Electron capture from Be³⁺ (n = 4) into Al¹²⁺ (n = 10)

An electron in ℝ³ has H = −½Δ − 13/r_A − 4/r_B in atomic units, with A and B fixed R apart. In ξ = (r_A+r_B)/R and η = (r_B−r_A)/R, the level 12oπ of AlBe¹⁶⁺ has axial angular momentum m = 1, no node in ξ and 10 nodes in η, and 13qπ has one more in η (the names are those of the united atom). How close do their energies E come for 20 ≤ R ≤ 30?

Bounds are rounded outwards (lower ones down, upper ones up). Percentages and the tables' bounds on the gap come from the printed numbers.

A's n = 10 parabolic state with n₁ = 0, n₂ = 8 has E ≈ −0.8450 − 4/R − 480/(13R²) − 337.3/R³, and B's n = 4 state with n₂ = 2 has E ≈ −1/2 − 13/R − 39/R² − 117/(2R³). To order 1/R these uncertified curves meet at 9/(69/200) = 26.1, and with all their terms at 25.0. Their combinations have 8 + 2 = 10 or 11 nodes in η.

With E = −2p²/R², 2r_Ar_B(H−E) is the sum of X = −∂(ξ²−1)∂ + 1/(ξ²−1) + p²(ξ²−1) − 17Rξ on ξ > 1 and Y = −∂(1−η²)∂ + 1/(1−η²) + p²(1−η²) − 9Rη on |η| < 1. Both levels use X's lowest eigenvalue α, with Y's eleventh or twelfth β. Those never coincide, so 12oπ and 13qπ can't cross. As α + β grows with p and vanishes at a level, the level is above a trial energy exactly when α + β > 0 there. On Laguerre and Legendre series, X and Y are diagonal plus a sum of squares. Dropping the squares beyond a cut gives exact floors under α and β, and zeroing the coefficients beyond it gives ceilings.
At R = 25.5 and p = 18.8, 12oπ has α ≤ −382 and β ≤ 379, so α + β ≤ −3, and 13qπ has α ≥ −382.9 and β ≥ 383.9, so α + β ≥ 1. In Y, 353.4(1−η²) − 229.5η crests at η = −0.32 with the value 390.7, 12.5 above 12oπ's β ≈ 378.2, so the electron has to tunnel from B to A.

At 25.5, cuts at N Laguerre and L Legendre terms give:
N | L | 12oπ | 13qπ | apart by at least | time
2 | 17 | [−2.53, −1.06] | [−2.29, −0.96] | overlap | 30 ms
3 | 19 | [−1.85, −1.08] | [−1.45, −1.00] | overlap | 40 ms
3 | 21 | [−1.43, −1.08] | [−1.36, −1.04] | overlap | 40 ms
3 | 24 | [−1.130, −1.096] | [−1.089, −1.077] | 0.007 | 40 ms
3 | 27 | [−1.1059, −1.1027] | [−1.0843, −1.0819] | 0.0184 | 40 ms
4 | 30 | [−1.1033, −1.1031] | [−1.0823, −1.0821] | 0.0208 | 50 ms

From 20 to 30 the two trade places. The last column has each one's probability (uncertified) of being on B's side of the crest in Y's potential.
R | 12oπ | 13qπ | gap ≤ | on B
20 | [−1.29, −1.28] | [−1.18, −1.17] | 0.12 | 0.64, 0.34
24 | [−1.144, −1.143] | [−1.112, −1.111] | 0.033 | 0.52, 0.45
25.5 | [−1.10320, −1.10319] | [−1.08220, −1.08219] | 0.0211 | 0.22, 0.74
27 | [−1.076, −1.075] | [−1.049, −1.048] | 0.028 | 0.03, 0.94
30 | [−1.040, −1.039] | [−0.986, −0.985] | 0.055 | <0.01, 0.99

A table says nothing between its rows, but the product RE falls as R grows, by the virial theorem. So on a stretch [x, y] the gap is at least (y × 13qπ's floor at y − x × 12oπ's ceiling at x)/y. For instance,
on [28.7, 30], (28.7×1.053 − 30×0.986)/30 ≥ 0.0213;
on [27.75, 28.7], (27.75×1.065 − 28.7×1.011)/28.7 ≥ 0.0187;
on [27.08, 27.75], (27.08×1.074 − 27.75×1.032)/27.75 ≥ 0.0160;
on [25.6, 25.89], (25.6×1.1009 − 25.89×1.0737)/25.89 ≥ 0.0148;
on [25.31, 25.6], (25.31×1.1075 − 25.6×1.0801)/25.6 ≥ 0.0148;
on [24.98, 25.31], (24.98×1.1157 − 25.31×1.0862)/25.31 ≥ 0.0149;
on [21.6, 23.07], (21.6×1.225 − 23.07×1.128)/23.07 ≥ 0.0189;
on [20, 21.6], (20×1.281 − 21.6×1.152)/21.6 ≥ 0.0341.
14 stretches prove a gap of at least 0.0130, 30 stretches (1.1 s) prove 0.0190, and 70 stretches (4.6 s) prove 0.0206. So the least gap is in [0.0206, 0.0211], which fixes it to 2.4%; its top end is 4.2% of Be³⁺'s n = 4 binding energy.

The slopes of the two series differ by 9/R² + 4.15/R³ − 836/R⁴ = 0.0121 at R = 25.5. With that, Landau–Zener theory (no bound) gives even odds of capture in one passage at the radial speed π(0.0211)²/(2 ln 2 × 0.0121) = 0.083.